Delsarte–Yudin bounds for 117 particles on the sphere S⁴ with the logarithmic repulsion −ln r

N = 117 classical particles lie on the unit sphere in ℝ⁵, and r is the chord between two. The energy E sums −ln r over all 6786 pairs, and E₀ is its minimum.

Bounds are rounded outwards (lower ones down, upper ones up). Gaps come from the printed bounds, and shares of the gap are rounded so that they add up.

With t = x·y = 1 − r²/2, a pair has f(t) = −½ ln(2 − 2t). The zonal polynomials of S⁴ are P₁ = t, P₂ = (5t² − 1)/4, P₃ = (7t³ − 3t)/4, P₄ = (21t⁴ − 14t² + 1)/8, P₅ = (33t⁵ − 30t³ + 5t)/8, P₆ = (429t⁶ − 495t⁴ + 135t² − 5)/64, … By the addition theorem, each structure factor S_k = 1 + (2/117) Σ_pairs P_k(t) is a sum of squares. For h = Σ c_k P_k,
E = 6844.5 c₀ − 58.5 h(1) + Σ_pairs (f − h) + 58.5 Σ_(k≥1) c_k S_k,
so E₀ ≥ 6844.5 c₀ − 58.5 h(1) if h ≤ f and c₁, c₂, … ≥ 0.

Where should h touch f? The uniform moments are ⟨t^j⟩ = 0, 1/5, 0, 3/35, 0, 1/21, 0, 1/33, 0, … If S₁ to S_m vanished, a particle's 116 partners would have Σ t^j = 117⟨t^j⟩ − 1 = −1, 112/5, −1, 316/35, −1, 32/7, −1, 28/11, −1, … up to j = m. Rule m, the Gauss or Radau quadrature for these sums, puts w partners at each root t of a polynomial. As f's derivatives are nonnegative, its Hermite interpolant there is an h ≤ f. Each has c_k ≥ 0, and proves E₀ ≥ 58.5 Σ w f. The last column is the rule's own 1 + Σ w P_(m+1)(t), which no real configuration can make negative. All entries are calculated from the unrounded t and w.
m | polynomial | t (w) | f(t) | lower bound | S_(m+1)
1 | 116t + 1 | −0.009 (116) | −0.3509 | −2381 | −28
2 | (t + 1)(575t − 107) | −1 (19.04), 0.186 (96.96) | −0.6931, −0.2436 | −2154 | −30
3 | 555t² + 20t − 107 | −0.457 (56.76), 0.421 (59.24) | −0.5349, −0.07297 | −2029.1 | −12
4 | (t + 1)(749t² − 174t − 107) | −1 (5.56), −0.279 (65.67), 0.512 (44.77) | −0.6931, −0.4697, 0.01170 | −1999.5 | −13
5 | 679t³ + 70t² − 271t − 10 | −0.668 (25.48), −0.037 (60.22), 0.601 (30.3) | −0.6023, −0.3646, 0.1133 | −1981.34 | −5.9
6 | (t + 1)(1827t³ − 329t² − 609t + 47) | −1 (2.09), −0.534 (34.99), 0.075 (54.37), 0.639 (24.55) | −0.6931, −0.5606, −0.3074, 0.1626 | −1976.39 | −5.1
7 | 1407t⁴ + 420t³ − 798t² − 140t + 47 | −0.789 (11.26), −0.354 (39.04), 0.180 (45.3), 0.665 (20.4) | −0.6375, −0.4981, −0.2476, 0.2007 | −1974.122 | −1.1
8 | (t + 1)(1551t⁴ + 276t³ − 846t² − 92t + 47) | −1 (0.56), −0.734 (14.01), −0.311 (38.47), 0.198 (43.14), 0.669 (19.82) | −0.6931, −0.6219, −0.4820, −0.2360, 0.2060 | −1973.916 | 3.2
At m = 9, 396t⁵ + 1155t⁴ + 60t³ − 630t² − 80t + 35 has a root outside (−1, 1). Rule 8 has S₁₀ = 6.0, S₁₁ = −2.6, S₁₂ = −1.1, S₁₃ = 1.6, S₁₄ = 1.6.

For an explicit h of degree 5, round the nodes to −0.7, −0.7, 0, 0, 0.6, 0.6 (doubled where h is tangent). Calculated unrounded and shown to 6 decimals, f's divided differences are
order 0: −0.611888, −0.611888, −0.346574, −0.346574, 0.111572, 0.111572
order 1: 0.294118, 0.37902, 0.5, 0.763576, 1.25
order 2: 0.121289, 0.172828, 0.439293, 0.810707
order 3: 0.073627, 0.204973, 0.619024
order 4: 0.101035, 0.318501
order 5: 0.167282
h = −0.611888 + 0.294118(t + 0.7) + 0.121289(t + 0.7)² + 0.073627(t + 0.7)²t + 0.101035(t + 0.7)²t² + 0.167282(t + 0.7)²t²(t − 0.6)
= −0.346574 + 0.5t + 0.224694t² + 0.156527t³ + 0.23486t⁴ + 0.167282t⁵
= −0.281504 + 0.606912 P₁ + 0.305014 P₂ + 0.176344 P₃ + 0.089471 P₄ + 0.040553 P₅.
Here f − h = (t + 0.7)²t²(t − 0.6)² f⁽⁶⁾(ξ)/720 ≥ 0, h(1) = 0.93679 and E₀ ≥ −1981.6.

Rule 8 violates S₁₁ ≥ 0. Linear programs go further, with h ≤ f proved in interval arithmetic.
degree | k > 8 held at S_k ≈ 0 | nearest shells t (w) with w ≥ 0.01, uncertified | lower bound | next S_k ≤ −0.002 (k ≤ 26) | seconds
11 | 11 | −0.281 (35.85), 0.205 (42.07), 0.67 (19.67) | −1973.882 | S₁₂ = −2.7 | 0.05
12 | 11, 12 | −0.167 (24.43), 0.222 (38.73), 0.671 (19.38) | −1973.827 | S₁₃ = −1.5 | 0.07
13 | 11, 12, 13 | −0.022 (20.32), 0.25 (32.29), 0.673 (19.01) | −1973.756 | S₁₈ = −0.11 | 0.07
18 | 11, 12, 13, 18 | −0.026 (20.35), 0.249 (32.55), 0.673 (19.01) | −1973.756 | S₂₁ = −0.15 | 0.08
26 | 11, 12, 13, 21 | −0.022 (20.03), 0.25 (32.39), 0.673 (19.01) | −1973.755 | – | 0.1

The best of 454 numerical descents has, numerically, 60 kinds of site, with t from −0.97 to 0.749. Its verified energy gives −1973.755 ≤ E₀ ≤ −1973.142. Random positions average −1876.20, so the correlation energy (the amount that the upper bound saves) is 96.94. Relative to the correlation energy, the gap is 421% at degree 1, 187% at 2, 58% at 3, 27% at 4, 8.5% at 5, 3.4% at 6, 1.0% at 7, 0.80% at 8, 0.76% at 11, 0.71% at 12, 0.63% at 13, 0.63% at 18 and 0.63% at 26.

Of the remaining gap of 0.613, Σ (f − h) supplies 60.6% (all shares are uncertified, and from unrounded values). Here the trial's pairs are assigned to the relaxed optimum's nearest shell in t:
r | partners, relaxed | partners, trial | share of gap
0.808 | 19.0 | 19.86 | 49.1%
1.225 | 32.4 | 31.83 | 7.1%
1.430 | 20.0 | 18.43 | 0.3%
1.601 | 3.50 | 12.55 | 0.1%
1.658 | 26.8 | 17.88 | 0.1%
1.815 | 8.21 | 9.13 | 0.3%
1.918 | 6.07 | 6.32 | 3.6%
The S_k supply 39.4%, with 9.3% from those that the next table leaves out. Forbidding P_k at degree 26 adds the last column to the relative gap. A 0 means zero within the solvers' tolerance.
k | c_k | relaxed S_k | trial S_k | share of gap | loss
1 | 0.614 | 0 | 0 | 0% | 1900%
2 | 0.323 | 0 | 1.9×10⁻⁵ | 0.1% | 350%
6 | 0.0322 | 0 | 0.016 | 4.9% | 7.0%
7 | 0.0115 | 0 | 0.067 | 7.3% | 2.1%
8 | 0 | 0.14 | 0.89 | 0% | 0
9 | 0 | 4.1 | 3.4 | 0% | 0
10 | 0 | 2.6 | 1.7 | 0% | 0
11 | 0.00294 | 0 | 0.41 | 11.5% | 0.11%
12 | 0.00162 | 0 | 0.41 | 6.3% | 0.13%

No slack term can exceed the gap, so a ground state has every r ≥ 0.19 (by interval bounds on the last f − h; the trial's least is 0.709) and S₁ ≤ 0.613/(58.5c₁) ≤ 0.018, or |Σx| ≤ 1.5.